A donor with 43 nuclei, in a field

An electron spin 1/2 has H = 70 Sᶻ + Σ A S·I (model values, MHz) with 1 × ⁷⁵As (I = 3/2, A = 15), 6 × ²⁹Si (I = 1/2, A = 5), 12 × ²⁹Si (I = 1/2, A = 4) and 24 × ²⁹Si (I = 1/2, A = 1). Bound the lowest energy E at M = Sᶻ + Σ Iᶻ = −16, 0 and 11.

Bounds are rounded outwards (lower ones down, upper ones up), and the pieces' minima and the coefficients in Hψ/ψ are rounded down. Gains and percentages come from the printed bounds.

A star of bonds has no sign problem, so by Perron–Frobenius each group's total spin K is maximal in the lowest state, K = (3/2, 3, 6, 12). Give each a piece A S·K + βSᶻ − μm, with m = Sᶻ + Kᶻ. These sum to H − μM if Σβ = 70 + 3μ, and then E ≥ μM + the sum of their minima. Their lower Breit–Rabi levels are −A/4 − μm − ½√(A²(K+½)² + 2Aβm + β²), or AK/2 ± β/2 − μm in the stretched states m = ±(K+½). With μ = 0, β = (45, 15, 10, 0) gives E ≥ −36.442 − 16.302 − 18.436 − 6.500 = −77.68 at every M.

Barta's bound is E ≥ min Hψ/ψ for any ψ > 0, with the off-diagonal elements made negative. View a group as 2K qubits with n up, and take ψ = Π zⁿ. To the diagonal energy, flip-flops add −Σ|A|z(2K − n)/2 with the electron up, and −Σ|A|n/(2z) with it down.

M = −16. The basis state Sᶻ = −1/2, Kᶻ = (3/2, 1, −6, −12) gives E ≤ −(70 + 15×3/2 + 5×1 − 4×6 − 1×12)/2 = −30.75. With μ = −2.2 the minima are:
  A = 15, β = 10, at m = 1: −3.75 + 2.2 − ½√(30² + 300 + 10²) ≥ −19.578
  A = 5, β = 15.4, at m = −3/2: −1.25 − 3.3 − ½√(17.5² − 231 + 15.4²) ≥ −13.388
  A = 4, β = 25, at m = −7/2: −1 − 7.7 − ½√(26² − 700 + 25²) ≥ −20.958
  A = 1, β = 13, at m = −23/2: −0.25 − 25.3 − ½√(12.5² − 299 + 13²) ≥ −28.112
So E ≥ −19.578 − 13.388 − 20.958 − 28.112 + 35.2 = −46.836. With z = (1.4, 0.84, 0.57, 0.1), Hψ/ψ is at least:
  electron up, Σn = 6: −60.73 + 18n₁ + 4.6n₂ + 3.14n₃ + 0.55n₄, least at (0, 0, 0, 6): −57.43
  electron down, Σn = 7: 1.75 − 12.858n₁ − 5.477n₂ − 5.509n₃ − 5.5n₄, least at (3, 0, 4, 0): −58.86
So E ≥ −58.86 by Barta. Diagonalizing 173 states certifies [−40.484, −40.483], with ⟨Kᶻ⟩ ≈ (0.68, −1.06, −3.51, −11.81).

M = 0. The basis state Sᶻ = −1/2, Kᶻ = (3/2, 3, 6, −10) gives E ≤ −(70 + 15×3/2 + 5×3 + 4×6 − 1×10)/2 = −60.75. With μ = −0.7 the minima are:
  A = 15, β = 26, at m = 1: −3.75 + 0.7 − ½√(30² + 780 + 26²) ≥ −27.320
  A = 5, β = 7, at m = 5/2: −1.25 + 1.75 − ½√(17.5² + 175 + 7²) ≥ −11.014
  A = 4, β = 12, at m = 7/2: −1 + 2.45 − ½√(26² + 336 + 12²) ≥ −15.550
  A = 1, β = 22.9, at m = −19/2: −0.25 − 6.65 − ½√(12.5² − 435.1 + 22.9²) ≥ −14.736
So E ≥ −27.320 − 11.014 − 15.550 − 14.736 = −68.62. With z = (1.7, 1.7, 1.7, 1.7), Hψ/ψ is at least:
  electron up, Σn = 22: −126.7 + 20.25n₁ + 6.75n₂ + 5.4n₃ + 1.35n₄, least at (0, 0, 0, 22): −97
  electron down, Σn = 23: 1.75 − 11.912n₁ − 3.971n₂ − 3.177n₃ − 0.795n₄, least at (3, 6, 12, 2): −97.526
So E ≥ −97.526 by Barta. Diagonalizing 728 states certifies [−63.222, −63.221], with ⟨Kᶻ⟩ ≈ (1.46, 2.91, 5.80, −9.70).

M = 11. The basis state Sᶻ = −1/2, Kᶻ = (3/2, 3, 6, 1) gives E ≤ −(70 + 15×3/2 + 5×3 + 4×6 + 1×1)/2 = −66.25. With μ = −0.42 the minima are:
  A = 15, β = 31, at m = 1: −3.75 + 0.42 − ½√(30² + 930 + 31²) ≥ −29.745
  A = 5, β = 9, at m = 5/2: −1.25 + 1.05 − ½√(17.5² + 225 + 9²) ≥ −12.572
  A = 4, β = 6.74, at m = 11/2: −1 + 2.31 − ½√(26² + 296.56 + 6.74²) ≥ −14.643
  A = 1, β = 22, at m = 3/2: −0.25 + 0.63 − ½√(12.5² + 66 + 22²) ≥ −12.908
So E ≥ −29.745 − 12.572 − 14.643 − 12.908 − 4.62 = −74.488. With z = (2.3, 2.8, 3.7, 18), Hψ/ψ is at least:
  electron up, Σn = 33: −400.3 + 24.75n₁ + 9.5n₂ + 9.4n₃ + 9.5n₄, least at (0, 6, 12, 15): −88
  electron down, Σn = 34: 1.75 − 10.761n₁ − 3.393n₂ − 2.541n₃ − 0.528n₄, least at (3, 6, 12, 13): −88.247
So E ≥ −88.247 by Barta. Diagonalizing 448 states certifies [−68.854, −68.853], with ⟨Kᶻ⟩ ≈ (1.46, 2.91, 5.79, 1.32).

Each bound's distance from the upper end of E's enclosure, relative to that end's gain below the basis state. The last two bounds optimize a log ψ that is quadratic in the n's:
M | gain | pieces | Barta | quadratic, lower | quadratic, upper
−16 | 9.733 | 65% | 189% | −41.28 (8.2%) | −40.462 (0.22%)
0 | 2.471 | 218% | 1388% | −65.40 (88%) | −63.187 (1.4%)
11 | 2.603 | 216% | 745% | −70.69 (71%) | −68.825 (1.1%)